The 6fδ level of BH⁵⁺ at R = 3 bohr

An electron in ℝ³ has H = −½Δ − 5/r_A − 1/r_B in atomic units, with A and B fixed 3 apart. In ξ = (r_A+r_B)/3 and η = (r_B−r_A)/3, 6fδ has axial angular momentum m = 2, 2 nodes in ξ and one node in η. We enclose the 6fδ eigenvalue E.

Bounds are rounded outwards (lower ones down, upper ones up). Gaps and percentages come from the printed numbers, unless stated otherwise.

At R = 0 the level is the 6f state of charge 6, at −1/2. 5dδ and 6fδ never cross, so at large R they end at −1/2 (n = 5 on A) and −25/72 (n = 6 on A), 6fδ with parabolic numbers n₁ = 2, n₂ = 1.

With E = −(2/9)p², 2r_Ar_B(H−E) splits into
X = −∂(ξ²−1)∂ + 4/(ξ²−1) + p²(ξ²−1) − 18ξ on ξ > 1 and Y = −∂(1−η²)∂ + 4/(1−η²) + p²(1−η²) − 12η on |η| < 1.
Let α be X's third eigenvalue, and β Y's second. Both grow with p, and they cancel at the p of 6fδ. So any p and λ with α ≥ λ ≥ −β prove E ≥ −(2/9)p², and the reverse inequalities prove the reverse.

For a lower bound take p = 1.48 and λ = −13.1, and put ν = 18/2p = 225/37 and x = 2.96(ξ−1). Expand in Laguerre functions, f = x e^(−x/2) Σ cₖLₖ⁽²⁾(x), whose squared norms go as the binomials C(k+2,2). X is the diagonal 5.92(k+3/2) − ν(ν−1) − 18, plus D†D with D = x d/dx + x/2 − 188/37, minus 5.92/(x+5.92). D†D is a sum of squares that link neighbouring k. The last term is −1 plus more squares, since f²x/(x+5.92) is the minimum of (f−d)² + xd²/5.92 over a second series d with coefficients dₖ. Dropping the squares that reach k ≥ 5 can only lower X + 13.1. It leaves a diagonal tail ≥ 1.68 and this form, exact in the proof and rounded here:
−27.92c₀² − 66.00c₁² − 96.47c₂² − 101.6c₃² − 63.58c₄² + (4.081c₀ + 3c₁)² + 3(3.081c₁ + 4c₂)² + 6(2.081c₂ + 5c₃)² + 10(1.081c₃ + 6c₄)² + (c₀ − d₀)² + 3(c₁ − d₁)² + 6(c₂ − d₂)² + 10(c₃ − d₃)² + 15(c₄ − d₄)² + 0.5068(d₀ − d₁)² + 2.027(d₁ − d₂)² + 5.068(d₂ − d₃)² + 10.14(d₃ − d₄)².
Gaussian elimination, here and below on the exact form, gives the pivots 1.51 (d₀), −10.9 (c₀), 5.37 (d₁), −13.9 (c₁), 12.4 (d₂), 74.6 (c₂), 22.9 (d₃), 15.9 (c₃), 20.1 (d₄), 45.9 (c₄). Each negative one counts an eigenvalue under λ, and with 2 negative pivots, α ≥ −13.1.

On series Σ (2l+1)uₗPₗ⁽²⁾(η) of associated Legendre functions, Y − 13.1 has the form Σ C(l+2,4)[(2l+1)(l²+l−25.1)uₗ² + 12(l+3)(uₗ−uₗ₊₁)² + 2.1904(l+3)(l+4)(uₗ−uₗ₊₂)²/(2l+3)]. Dropping the squares that reach l ≥ 7 leaves a tail ≥ 30.9 and this symmetric 5×5 band matrix:
l | diagonal | to l+1 | to l+2 | pivot
2 | −26.11 | −60 | −9.387 | −26.1
3 | 12.61 | −360 | −51.11 | 150
4 | 1108 | −1260 | −167.3 | 350
5 | 6558 | −3360 | – | 1145
6 | 18906 | – | – | 4732
With one negative pivot, β ≥ 13.1 and E ≥ −(2/9)(1.48)² ≥ −0.4868.

For an upper bound keep every square, but set the coefficients with k ≥ 5 or l ≥ 7 to zero, which can only raise α and β. At p = 1.47, λ = −13.3 and ν = 300/49, X + 13.3 gives
−28.24c₀² − 67.09c₁² − 98.89c₂² − 106.0c₃² − 70.83c₄² + (4.122c₀ + 3c₁)² + 3(3.122c₁ + 4c₂)² + 6(2.122c₂ + 5c₃)² + 10(1.122c₃ + 6c₄)² + 15(0.1224c₄)² + (c₀ − d₀)² + 3(c₁ − d₁)² + 6(c₂ − d₂)² + 10(c₃ − d₃)² + 15(c₄ − d₄)² + 0.5102(d₀ − d₁)² + 2.041(d₁ − d₂)² + 5.102(d₂ − d₃)² + 10.20(d₃ − d₄)² + 17.86d₄²,
with pivots 1.51 (d₀), −10.9 (c₀), 5.39 (d₁), −13.9 (c₁), 12.5 (d₂), 75.7 (c₂), 23.0 (d₃), 11.0 (c₃), 37.7 (d₄), −107 (c₄), so α < −13.3. Y − 13.3 gives Σ C(l+2,4)[(2l+1)(l²+l−25.3)uₗ² + 12(l+3)(uₗ−uₗ₊₁)² + 2.1609(l+3)(l+4)(uₗ−uₗ₊₂)²/(2l+3)]:
l | diagonal | to l+1 | to l+2 | pivot
2 | −27.24 | −60 | −9.261 | −27.2
3 | 4.921 | −360 | −50.42 | 137
4 | 1079 | −1260 | −165.0 | 241
5 | 6899 | −3360 | – | −1090
6 | 27190 | – | – | 44110
With 2 negative pivots, β < 13.3 and E < −0.4802.

Keeping N Laguerre and L Legendre terms, and tuning p, gives these bounds on E. The spreads are the distances between the two bounds on α, and on β, at the true p.
N | L | α spread | β spread | lower | upper | gap/(−E) | time
0 | 0 | – | – | −1.11 | none | – | 8 ms
4 | 3 | 5 | 4 | −0.570 | −0.467 | 21% | 8 ms
5 | 5 | 0.0002 | 0.07 | −0.4851 | −0.4839 | 0.25% | 7 ms
5 | 7 | 0.0002 | 8×10⁻⁵ | −0.4840275 | −0.4840226 | 0.0010% | 9 ms
6 | 9 | 4×10⁻⁶ | 2×10⁻⁸ | −0.484025585 | −0.484025512 | 1.5×10⁻⁵% | 7 ms
8 | 9 | 2×10⁻⁸ | 2×10⁻⁸ | −0.48402556522 | −0.48402556458 | 1.3×10⁻⁷% | 8 ms
The first row, with no squares, solves 14p + 9/p − 81/p² = 19. With long cuts but one whole group of squares omitted, the bound is −0.728 without 12(1−η) (50% too low), −0.709 without D†D (46% too low), −0.513 without p²(1−η²) (6.0% too low) and −0.4907 without the differences of the dₖ (1.4% too low).

Uncertified, the eigenfunctions of X and Y for 6fδ have ⟨ξ⟩ = 3.119, ⟨ξ²⟩ = 13.91, ⟨η⟩ = 0.103 and ⟨η²⟩ = 0.256. So ⟨1/r_A⟩ = (2/3)(3.119 + 0.103)/(13.91 − 0.256) = 0.157, ⟨1/r_B⟩ = (2/3)(3.119 − 0.103)/(13.91 − 0.256) = 0.147. Their unrounded values give ⟨−½Δ⟩ = 0.450 and, by the virial theorem, dE/dR = 0.011.

Changing B's charge at R = 3, cuts that reach a gap of 0.01% before rounding give:
Z_B | p | N | L | E
0 | 1.3 | 6 | 7 | [−0.34723, −0.34722]
0.25 | 1.3 | 6 | 7 | [−0.37948, −0.37946]
0.5 | 1.4 | 5 | 7 | [−0.41302, −0.41301]
0.75 | 1.4 | 5 | 7 | [−0.44787, −0.44786]
1 | 1.5 | 5 | 7 | [−0.48403, −0.48402]
1.25 | 1.5 | 5 | 6 | [−0.52155, −0.52150]
1.5 | 1.6 | 5 | 6 | [−0.56036, −0.56031]